Is there a gap in a four-state chain with the moves 01 ↔ 10, 02 ↔ 20 and 03 ↔ 11?

Each site of an infinite chain has the states |0⟩, |1⟩, |2⟩, |3⟩, and H = Σhᵢ, where hᵢ acts on 2 consecutive sites as P₁ + P₂ + P₃ + (1/2)P₄, with orthogonal projectors on
P₁: |01⟩ − 2|10⟩
P₂: |02⟩ − 3|20⟩
P₃: 2|03⟩ − |11⟩
P₄: the span of |12⟩, |13⟩, |22⟩
Bound Δ, the infimum of the positive spectrum over all finite defects and domain walls between zero-energy states.

All bounds are rounded outwards (lower ones down, upper ones up). The percentage width comes from the printed bounds, as does the percentage after “at least”, which is rounded down.

The moves conserve the counts N(2) and N(1) + 2N(3). Up to period 3, the repeating patterns on which no term acts are 0, 3, 23 and 233.

Upper bounds. H maps a finite defect in such patterns only to other shapes and positions of it, and any positive level among these is at least Δ (z is the Bloch phase per step, tried at ±1). A search of hundreds of defects for low levels gave these examples:
- …000 2 000… only hops, in steps of 1. On it 10H = 10 − 3z − 3z⁻¹. At z = 1 this is 2/5.
- …000 1 000… only hops, in steps of 1. On it 5H = 5 − 2z − 2z⁻¹. At z = 1 this is 1/5.
- …333 02 333…, …333 20 333… and …333 211 333… form a closed class, which stays in place. On it 10H = [[1,−3,0], [−3,17,−4], [0,−4,7]]. Here the lowest level is at most 0.0367118, a root of 50x³ − 125x² + 59x − 2.

On 3 sites, h₁+h₂ splits the strings on which it acts into connected classes. Those with the lowest nonzero levels are:
003 011 030 101 110: [[4,−2,0,0,0], [−2,2,0,−2,0], [0,0,4,0,−2], [0,−2,0,5,−2], [0,0,−2,−2,5]]/5, characteristic polynomial x(625x⁴ − 2500x³ + 3525x² − 2050x + 404), eigenvalues 0, 0.416, 0.863, 1.14, 1.58
012 102 120: [[7,−4,0], [−4,9,−3], [0,−3,14]]/10, characteristic polynomial 200x³ − 600x² + 524x − 119, eigenvalues 0.353, 1.07, 1.58
013 031 103 111: [[7,0,−4,0], [0,8,0,−4], [−4,0,16,−4], [0,−4,−4,4]]/10, characteristic polynomial 250x⁴ − 875x³ + 930x² − 320x + 16, eigenvalues 0.0598, 0.569, 1.01, 1.86
022 202 220: [[6,−3,0], [−3,10,−3], [0,−3,14]]/10, characteristic polynomial (x − 1)(50x² − 100x + 33), eigenvalues (10 − √34)/10, 1, (10 + √34)/10
023 203 211: [[1,−3,0], [−3,17,−4], [0,−4,2]]/10, characteristic polynomial x(25x² − 50x + 7), eigenvalues 0, (5 − 3√2)/5, (5 + 3√2)/5
032 112 (and 1 more with this spectrum): [[8,−4], [−4,7]]/10, characteristic polynomial 10x² − 15x + 4, eigenvalues (15 − √65)/20, (15 + √65)/20
121 (and 12 more with this spectrum): 1/2

Lower bounds. Let εₘ be the least nonzero level of m consecutive terms with open ends. Terms more than 1 apart commute, so their products are ≥ 0, and ‖h‖ ≤ 1. Squaring the block and adding its translates, as Knabe did, then gives Δ ≥ (mεₘ − 1)/(m − 1), which no length below makes positive. More flexibly, a semidefinite program makes Σᵢⱼhᵢhⱼ/(m − |i − j|) − γΣhᵢ/m + Y⊗1 − 1⊗Y ≥ 0 on the block, where Y acts on the excited states of m − 1 terms, within each class of strings that they connect. Over all translates Y cancels and only distant products are missing, so H² ≥ γH and Δ ≥ γ.
m | largest matrix | εₘ ≥ | in the class of | unknowns in Y | γ | seconds
2 | 5 | 0.0598 | 013 | 6 | fails (≈ −0.40) | 0.04
3 | 12 | 0.0179 | 0213 | 68 | 0.00948 | 0.5
4 | 30 | 0.0179 | 30213 | 554 | 0.0367117 | 2
5 | 76 | 0.0179 | 230213 | – | not run | 0.5

What mattered at m = 4. Each version of that inequality is limited by a worst block state (uncertified), whose products at distance 0, 1, … add up to about the best γ, in units of its energy. With Y = 0 it has ≈0, 19, 51, 30% of its energy on successive terms, whereas Y forces equal shares.
version | % of its energy in the leading parts of h | products by distance | γ
Y = 0 | P₃: 51, P₁: 28, P₂: 19, P₄: 2 | 0.992, −1.315, 0.030, ≈0 | none
no products beyond distance 1 | P₃: 39, P₂: 37, P₁: 24, the rest: <1 | 1.000, −1.026 | none
full | P₃: 44, P₂: 35, P₄: 21 | 0.8961, −0.8594, ≈0, ≈0 | 0.0367117

So 0.0367117 ≤ Δ ≤ 0.0367118, a width of under 0.001% of the upper bound. The level ε₅ ≤ 0.0180, with ≈0, ≈0, 17, 51, 32% of its energy on successive terms (averaged over its degenerate states), lies at least 50% below Δ: the ends put it inside the bulk gap.